The scattering length of the potential (3 + r)e^(−r) in the s wave, bounded by its Born series

In the continuum in three dimensions, H = −∇² + g v(r) (ħ = 1, mass ½), with v(r) = (3 + r)e^(−r). At zero energy and ℓ = 0 the radial function R approaches 1 − a/r. How tightly do N Born terms confine a at g = −0.22 and g = 0.4, and what changes with v multiplied by e^(−r)?

Bounds are rounded outwards (lower ones down, upper ones up), as is the limit on the eigenvalues x, but coefficients in formulas go to the nearest. Percentages, except shares of μ, come from the printed numbers.

Expand r R = Σ(−g)ⁿfₙ from the free solution f₀ = r. Later orders are bounded and solve −fₙ₊₁″ = v fₙ with fₙ₊₁(0) = 0. Then a = m₀g − m₁g² + m₂g³ − …, with mₙ = fₙ₊₁(∞).

v f₀ = (3r + r²)e^(−r)
f₁ = 12 − (12 + 7r + r²)e^(−r)
m₀ = 12
v f₁ = (36 + 12r)e^(−r) − (36 + 33r + 10r² + r³)e^(−2r)
f₂ = 153/4 − (60 + 12r)e^(−r) + (87/4 + 115r/8 + 13r²/4 + r³/4)e^(−2r)
m₁ = 153/4 = 38.25
v f₂ = (459/4 + 153r/4)e^(−r) − (180 + 96r + 12r²)e^(−2r) + (261/4 + 519r/8 + 193r²/8 + 4r³ + r⁴/4)e^(−3r)
f₃ = 32083/243 − (765/4 + 153r/4)e^(−r) + (147/2 + 30r + 3r²)e^(−2r) − (13879/972 + 7627r/648 + 265r²/72 + 14r³/27 + r⁴/36)e^(−3r)
m₂ = 32083/243 ≈ 132.0288
v f₃ = (32083/81 + 32083r/243)e^(−r) − (2295/4 + 306r + 153r²/4)e^(−2r) + (441/2 + 327r/2 + 39r² + 3r³)e^(−3r) − (13879/324 + 96401r/1944 + 7391r²/324 + 377r³/72 + 65r⁴/108 + r⁵/36)e^(−4r)
f₄ = 50955919/110592 − (160415/243 + 32083r/243)e^(−r) + (7497/32 + 765r/8 + 153r²/16)e^(−2r) − (2149/54 + 443r/18 + 5r² + r³/3)e^(−3r) + (4880249/995328 + 2465279r/497664 + 41633r²/20736 + 2827r³/6912 + 145r⁴/3456 + r⁵/576)e^(−4r)
m₃ = 50955919/110592 ≈ 460.7559
m₄ ≈ 1610.902, m₅ ≈ 5633.890

These are moments of a positive measure μ on the eigenvalues x of the Birman–Schwinger kernel K = √v (−∇²)⁻¹ √v, and a = ∫ g dμ/(1 + gx). Here Tr K = 5 and Tr K² = 51/4 = 12.75, which exceeds each x², so 0 < x < 1/0.28. For g > −0.28, Jensen's inequality for dμ shows that 12g/(1 + 51g/16) is below a for repulsion and above it for attraction. For x dμ it gives a ≤ 12g − (153g²/4)/(1 + 128332g/37179). For (1 − 0.28x)dμ, whose mean is (m₁ − 0.28m₂)/(m₀ − 0.28m₁) = 31151/31347, it gives a ≥ 1.78732g/(1 + 31151g/31347) + 10.2127g/(1 + 25g/7). With m₀m₂ − m₁² = 157183/1296, m₀m₃ − m₁m₂ = 13242541/27648 and m₁m₃ − m₂² ≈ 192.31, the two-point Gauss rule sharpens the first formula to (12g + 9.14017g²)/(1 + 3.94918g + 1.58561g²). Decimals are shown rounded, while these formulas, the Born sums and the bounds use unrounded ones. The tables use such rules for N moments, fixing nodes at the ends of the range as needed (Radau, Lobatto), and gaps are relative to a as found by direct integration.

At g = −0.22 the sector has no bound state, since 0.22 < 0.28:
N | Born sum | lower | upper | gap
1 | −2.640 | −12.4 | −2.6 | 93%
2 | −4.491 | −11.28 | −8.8 | 23%
3 | −5.897 | −10.99 | −10.33 | 6.2%
4 | −6.976 | −10.81 | −10.5693 | 2.3%
5 | −7.807 | −10.603 | −10.57721 | 0.24%
6 | −8.445 | −10.5788 | −10.5775624 | 0.012%
Direct integration (uncertified) gives −10.5775686, so the four-term sum misses by 34% and the Gauss rule by 0.078%.

At g = 0.4 the series diverges, its radius being below m₀/m₁ ≈ 0.3137:
N | Born sum | lower | upper | gap
1 | 4.800 | 1.97 | 4.80 | 128%
2 | −1.320 | 2.10 | 2.280 | 8.1%
3 | 7.130 | 2.193 | 2.230 | 1.7%
4 | −4.666 | 2.21023 | 2.2179 | 0.35%
5 | 11.83 | 2.21058 | 2.211023 | 0.020%
6 | −11.25 | 2.2109696 | 2.210999 | 0.0013%
Direct integration (uncertified) gives 2.2109710, so the upper bound has 90% of the slack at N = 4.

With v multiplied by e^(−r):
v f₀ = (3r + r²)e^(−2r)
f₁ = 9/8 − (9/8 + 5r/4 + r²/4)e^(−2r)
m₀ = 9/8 = 1.125
v f₁ = (27/8 + 9r/8)e^(−2r) − (27/8 + 39r/8 + 2r² + r³/4)e^(−4r)
f₂ = 363/512 − (9/8 + 9r/32)e^(−2r) + (213/512 + 229r/512 + 19r²/128 + r³/64)e^(−4r)
m₁ = 363/512 ≈ 0.7089844
v f₂ = (1089/512 + 363r/512)e^(−2r) − (27/8 + 63r/32 + 9r²/32)e^(−4r) + (639/512 + 225r/128 + 457r²/512 + 25r³/128 + r⁴/64)e^(−6r)
f₃ = 241691/497664 − (363/512 + 363r/2048)e^(−2r) + (1143/4096 + 9r/64 + 9r²/512)e^(−4r) − (55459/995328 + 2831r/41472 + 565r²/18432 + 83r³/13824 + r⁴/2304)e^(−6r)
m₂ = 241691/497664 ≈ 0.4856510
m₃ ≈ 0.3365802
Now Tr K = 1 and Tr K² = 129/256 ≈ 0.50391, so 0 < x < 1/1.4. For g > −1.4, 0.191186g/(1 + 72343g/329508) + 0.933814g/(1 + 5g/7) ≤ a ≤ 9g/8 − (363g²/512)/(1 + 241691g/352836). At g = −0.22 that is −0.287937 ≤ a ≤ −0.287903, around the integrated −0.287916702, a gap of 0.012% instead of 6.2%. The Gauss rule (9g/8 + 0.174925g²)/(1 + 0.785698g + 0.0634634g²) gives a ≤ −0.287916624. Numerically, the largest x is 1/1.439 instead of 1/0.2859, and its share of μ 89% instead of 90%.